Ground-state bootstrap of two coupled Kerr oscillators with one- and two-photon driving

Bosonic modes a and b have, with no cut-off on the number of quanta,
  H = a†²a² − 4a†a − (a† + a) + b†²b² + 2b†b + 2(b†² + b²) − 0.25(a†b†a + a†ab).
Bound its lowest eigenvalue E₀ on both sides.

Bounds, including derived ones, are rounded outwards (lower ones down, upper ones up). Widths and growth factors come from the printed numbers, and keep two significant digits.

Means are taken in a ground state, averaged over complex conjugation, so they are real. The equations of motion are
  [a, H] = 2a†a² − 0.25b†a − 0.25ab − 4a − 1
  [b, H] = 2b†b² − 0.25a†a + 4b† + 2b
Stationarity, ⟨[O, H]⟩ = 0, gives
  O = a: 2⟨a†a²⟩ − 0.25⟨ab⟩ − 0.25⟨b†a⟩ − 4⟨a⟩ − 1 = 0
  O = b: 2⟨b†b²⟩ − 0.25⟨a†a⟩ + 6⟨b⟩ = 0
  O = a²: 4⟨a†a³⟩ − 0.5⟨a²b⟩ − 0.5⟨b†a²⟩ − 6⟨a²⟩ − 2⟨a⟩ = 0
  O = a†b: −2⟨a†b†a²⟩ + 2⟨b†²ab⟩ − 0.25⟨a†a²⟩ + 0.25⟨b†ab⟩ + 0.25⟨b†²a⟩ + 4⟨ab⟩ + 6⟨b†a⟩ + ⟨b⟩ = 0
  O = ab: 2⟨a†a²b⟩ + 2⟨b†ab²⟩ − 0.25⟨a†a²⟩ − 0.25⟨ab²⟩ − 0.25⟨b†ab⟩ − 2⟨ab⟩ + 4⟨b†a⟩ − 0.25⟨a⟩ − ⟨b⟩ = 0
No operator lowers the ground energy, so ⟨O†[H, O]⟩ ≥ 0:
  O = a: −2⟨a†²a²⟩ + 0.5⟨a†ab⟩ + 4⟨a†a⟩ + ⟨a⟩ ≥ 0
  O = a†: 2⟨a†²a²⟩ − 0.5⟨a†ab⟩ − ⟨a⟩ − 0.5⟨b⟩ − 4 ≥ 0
  O = b: −2⟨b†²b²⟩ + 0.25⟨a†ab⟩ − 4⟨b²⟩ − 2⟨b†b⟩ ≥ 0
  O = b†: 2⟨b†²b²⟩ − 0.25⟨a†ab⟩ + 4⟨b²⟩ + 6⟨b†b⟩ + 2 ≥ 0
  O = a†a: ⟨a⟩ ≥ 0
  O = a†b: 2⟨a†²b†a²b⟩ − 2⟨a†b†²ab²⟩ + 0.25⟨a†²a²b⟩ − 0.5⟨a†b†ab²⟩ − 4⟨a†ab²⟩ − 2⟨a†b†ab⟩ − 2⟨b†²b²⟩ + 0.5⟨a†ab⟩ − ⟨b†ab⟩ − 0.5⟨b†b²⟩ − 4⟨b²⟩ − 6⟨b†b⟩ ≥ 0

For a short certificate, H equals −10.57 + v†Gv, where the positive pivots of G's Gaussian elimination show that it is a sum of squares:
  v = (b², a†a, b, a, b†, a†, 1), G = [1, 0, 0, 0, 0, 0, 1.09; 0, 1, −0.134, 0.329, −0.116, −0.329, −2.73; 0, −0.134, 1.403, −0.028, 0.91, 0.031, −0.05; 0, 0.329, −0.028, 0.281, −0.031, 0, −1.31; 0, −0.116, 0.91, −0.031, 0.597, 0.028, 0.05; 0, −0.329, 0.031, 0, 0.028, 0.179, 0.639; 1.09, −2.73, −0.05, −1.31, 0.05, 0.639, 9.794], pivots ≈ 1.0, 1.0, 1.4, 0.17, 0.0058, 0.0025, 0.042
So E₀ ≥ −10.57.

By themselves, squares O†O with O above degree 2 add nothing, since their leading terms can't cancel. They count in the rows that impose both ⟨O†O⟩ ≥ 0 and ⟨O†[H, O]⟩ ≥ 0. The table has the least and greatest ⟨H⟩ that the constraints allow, for all O up to a degree, from exactly checked semidefinite duals. The width between them is relative to 2.19, the best upper bound's gain over the best coherent state, whose energy is about −7.987.

constraints | free moments | lower | upper | width | seconds
squares only | 37 | −10.37 | none | — | 0.05
both, degree 2 | 52 | −10.37 | −7.18 | 1.5 | 0.1
both, degree 3 | 121 | −10.1778 | −10.05 | 0.058 | 2
both, degree 4 | 229 | −10.17645425 | −10.176435 | 8.8×10⁻⁶ | 27

A trial state with 30 oscillator states a mode gives E₀ ≤ −10.17645408. With constraints left out at degree 3, each bound's distance from the opposite end of the best interval, [−10.17645425, −10.17645408], grows by the factor in brackets:

restriction | lower | upper
O above degree 2 only annihilates | −10.34 (×120) | −7.37 (×22)
O above degree 2 has at most one creation operator | −10.1825 (×4.5) | −8.17 (×16)
no O above degree 2 mixes modes | −10.1782 (×1.3) | −10.04 (×1.1)
⟨O†[H, O]⟩ ≥ 0 only to degree 2, stationarity kept | −10.1796 (×2.3) | −8.27 (×15)
⟨O†O⟩ only to degree 2 | −10.270 (×70) | −9.94 (×1.9)

With ⟨H⟩ at most the trial state's energy, the constraints bound other means, beside uncertified values.

mean of | certified at degree 3 | an optimum with squares only
a†a | [2.7558, 2.7600] | 2.76
b†b | [0.6157, 0.6223] | 0.71
a†²a² | [5.429, 5.448] | 5.41
a† + a | [2.9001, 2.9074] | 2.89
a†² + a² | [2.8460, 2.8528] | 2.77
a†b + b†a | [0.2561, 0.2616] | 0.23
a†b† + ab | [0.4299, 0.4355] | 0.44
a†b†ab | [1.695, 1.717] | 1.96

The best coherent state, rounded to a = 1.5 and b = 0.1 − i, gives E₀ ≤ −7.969. On the Fock states |2, 0⟩, |2, 2⟩, |3, 0⟩, |3, 2⟩, |4, 0⟩,
  H = [−6, 2√2, −√3, 0, 0; 2√2, 0, 0, −√3, 0; −√3, 0, −6, 2√2, −2; 0, −√3, 2√2, 0, 0; 0, 0, −2, 0, −4],
and the vector (0.82, −0.32, 1, −0.37, 0.38) gives E₀ ≤ −9.22. The ratio ⟨a†²a²⟩/⟨a†a⟩² is in [0.7126, 0.7174], so the number distribution is narrower than Poisson's. The variance of a + a† is in [0.904, 0.963], below the vacuum's 1.